Seven strictly correlated electrons in a row of four Gaussian dots

On a continuous line, the density ρ is a sum of normalized peaks, with weights 1 for exp(−x²), 2 for exp(−0.5(x − 2)²), 2 for exp(−0.5(x − 4)²) and 2 for exp(−0.25(x − 7)²). Pairs at distance d repel with w = 1/d. V is the least mean repulsion of any plan, a joint distribution of the seven positions with density ρ.

Bounds on the repulsion are rounded outwards (lower ones down, upper ones up). Gaps come from the printed numbers.

Let N(x) be the mean number to the left of x. For falling, convex w, Seidl's plan is optimal (Colombo, De Pascale and Di Marino): draw t uniformly from (0, 1), and put the electrons where N(x) = t, t + 1, t + 2, t + 3, t + 4, t + 5 and t + 6. It keeps the count in every interval as steady as whole numbers allow. Here the electrons' territories meet at x = 0.65, 1.95, 3.00, 4.01, 5.24 and 7.00.

To bound its energy, cut t into K equal slices. Since w is convex, a pair's mean repulsion in a slice is at least w at its mean distance (Jensen), and at most the chord of w there, drawn across all distances that the positions' ranges allow (w at the least, if they are unbounded). For K = 5, with the chords from unrounded positions:
t | ranges of the positions | mean positions | repulsion ≥ | ≤
0 to 0.2 | −∞ to −0.62, 0.65 to 0.94, 1.95 to 2.17, 3.00 to 3.20, 4.01 to 4.22, 5.24 to 5.58, 7.00 to 7.36 | −1.00, 0.80, 2.06, 3.10, 4.12, 5.41, 7.18 | 8.76 | 9.35
0.2 to 0.4 | −0.62 to −0.23, 0.94 to 1.22, 2.17 to 2.38, 3.20 to 3.40, 4.22 to 4.44, 5.58 to 5.94, 7.36 to 7.74 | −0.41, 1.08, 2.27, 3.30, 4.33, 5.76, 7.55 | 8.89 | 9.15
0.4 to 0.6 | −0.23 to 0.08, 1.22 to 1.48, 2.38 to 2.58, 3.40 to 3.60, 4.44 to 4.68, 5.94 to 6.30, 7.74 to 8.19 | −0.07, 1.35, 2.48, 3.50, 4.56, 6.12, 7.96 | 8.84 | 9.09
0.6 to 0.8 | 0.08 to 0.37, 1.48 to 1.73, 2.58 to 2.79, 3.60 to 3.81, 4.68 to 4.95, 6.30 to 6.66, 8.19 to 8.81 | 0.22, 1.61, 2.69, 3.71, 4.81, 6.48, 8.48 | 8.71 | 8.96
0.8 to 1 | 0.37 to 0.65, 1.73 to 1.95, 2.79 to 3.00, 3.81 to 4.01, 4.95 to 5.24, 6.66 to 7.00, 8.81 to ∞ | 0.51, 1.84, 2.89, 3.91, 5.09, 6.83, 9.48 | 8.41 | 8.92

Averaging over the slices, with the last upper bound standing for V in gap/V:
K | V ≥ | V ≤ | gap/V | time
1 | 8.67 | no bound | – | 0.03 s
2 | 8.71 | 11.23 | 29% | 0.04 s
5 | 8.722 | 9.094 | 4.3% | 0.1 s
20 | 8.7348 | 8.7638 | 0.33% | 0.3 s
100 | 8.73572 | 8.73796 | 0.026% | 1 s
500 | 8.735820 | 8.736066 | 0.0028% | 7 s

The dual certificate is the Kantorovich potential u, whose slope at x is the leftward force from the other electrons when one is at x. With u(−∞) = 0, uncertified and from unrounded positions:
x | ρ | N(x) | the others | u′ | u
−1 | 0.22 | 0.081 | 0.8, 2.0, 3.1, 4.1, 5.4, 7.1 | 0.57 | 1.67
0 | 0.67 | 0.546 | 1.4, 2.5, 3.5, 4.6, 6.2, 8.1 | 0.82 | 2.38
1 | 0.70 | 1.241 | −0.5, 2.2, 3.2, 4.3, 5.7, 7.4 | 0.61 | 3.18
2 | 0.92 | 2.044 | −1.2, 0.7, 3.0, 4.1, 5.3, 7.1 | 0.59 | 3.86
3 | 0.98 | 3.005 | −1.8, 0.7, 2.0, 4.0, 5.3, 7.0 | 0.08 | 4.22
4 | 0.97 | 3.988 | 0.6, 1.9, 3.0, 5.2, 7.0, 10.6 | −0.49 | 4.04
5 | 0.70 | 4.837 | 0.4, 1.8, 2.8, 3.8, 6.7, 9.0 | −0.70 | 3.32
6 | 0.55 | 5.434 | −0.2, 1.3, 2.4, 3.4, 4.5, 7.8 | −0.43 | 2.74
7 | 0.57 | 5.997 | 0.6, 1.9, 3.0, 4.0, 5.2, 11.2 | −0.51 | 2.34
8 | 0.44 | 6.520 | 0.0, 1.4, 2.5, 3.5, 4.6, 6.2 | −0.50 | 1.80
9 | 0.21 | 6.843 | 0.4, 1.8, 2.8, 3.9, 5.0, 6.7 | −0.35 | 1.37
10 | 0.059 | 6.966 | 0.6, 1.9, 3.0, 4.0, 5.2, 6.9 | −0.22 | 1.08

Moving the peaks, with their shapes fixed (K = 200):
centres | V ≥ | V ≤
0, 1, 2, 3.5 | 14.8953 | 14.8968
0, 1.5, 3, 5.25 | 11.1383 | 11.1394
0, 3, 6, 10.5 | 6.12896 | 6.12958
0, 4, 8, 14 | 4.88867 | 4.88920